Anticommutation bounds for the Kitaev model on a ring of 11

With Pauli matrices X, Y, Z on 11 sites, H is the sum of
3XᵢXⱼ on i–j = 1–2, 4–5, 8–9, 10–11
3YᵢYⱼ on i–j = 1–11, 2–3, 6–7
2ZᵢZⱼ on i–j = 3–4, 5–6, 7–8, 9–10
Bound its lowest eigenvalue E₀.

Bounds are rounded outwards (lower ones down, upper ones up). Percentages come from the printed bounds.

The 11 terms alone give E₀ ≥ −7×3 − 4×2 = −29. If strings P anticommute in pairs, (Σ cP)² = Σ c². Split H into such groups, and add up their minima:
  3X₁X₂ + 3Y₂Y₃ ≥ −√18
  3X₄X₅ + 2Z₅Z₆ ≥ −√13
  3X₈X₉ + 2Z₉Z₁₀ ≥ −√13
  3X₁₀X₁₁ + 3Y₁Y₁₁ ≥ −√18
  3Y₆Y₇ + 2Z₇Z₈ ≥ −√13
  2Z₃Z₄ ≥ −2
So E₀ ≥ −2×√18 − 3×√13 − 2 ≥ −21.302.

Halving some terms between two groups does better:
  3X₁X₂ + 3Y₂Y₃ ≥ −√18
  1.5X₄X₅ + 2Z₃Z₄ ≥ −2.5
  1.5X₄X₅ + 2Z₅Z₆ ≥ −2.5
  3X₈X₉ + 2Z₉Z₁₀ ≥ −√13
  3X₁₀X₁₁ + 3Y₁Y₁₁ ≥ −√18
  3Y₆Y₇ + 2Z₇Z₈ ≥ −√13
So E₀ ≥ −2×√18 − 2×2.5 − 2×√13 ≥ −20.697.

From above, take a stabilizer state with X₁X₂ = X₄X₅ = X₈X₉ = X₁₀X₁₁ = Y₆Y₇ = −1. The other 6 terms average 0, as each anticommutes with one of these (Y₁Y₁₁ with X₁X₂, Y₂Y₃ with X₁X₂, Z₃Z₄ with X₄X₅, Z₅Z₆ with X₄X₅, Z₇Z₈ with X₈X₉, Z₉Z₁₀ with X₈X₉). So E₀ ≤ −5×3 = −15.

A Lanczos vector on 2048 states certifies E₀ ≤ −18.77490. Relative to that upper bound, the groups are 10% off and the stabilizer state 20%. A moment bound minimizes ⟨H⟩ requiring only ⟨O†O⟩ ≥ 0, for O in the span of 1 and:
  the 33 single Paulis (11 moments after symmetry): no gain over −29
  the 11 terms, knowing only which anticommute (Lovász): E₀ ≥ −20.434, 8.8% off
  the terms, with their true products (55 moments): E₀ ≥ −20.434, 8.8% off
  + all strings on a site or bond (66 moments): E₀ ≥ −20.434, 8.8% off
  + products of touching terms (99 moments): E₀ ≥ −19.064, 1.5% off
  + products of any two terms (297 moments, 0.2 s): E₀ ≥ −18.845, 0.37% off

Uncertified means of each type of term:
term | Lovász | last relaxation | a ground state
XX | −0.741 | −0.741 | −0.748
YY | −0.732 | −0.721 | −0.726
ZZ | −0.619 | −0.433 | −0.408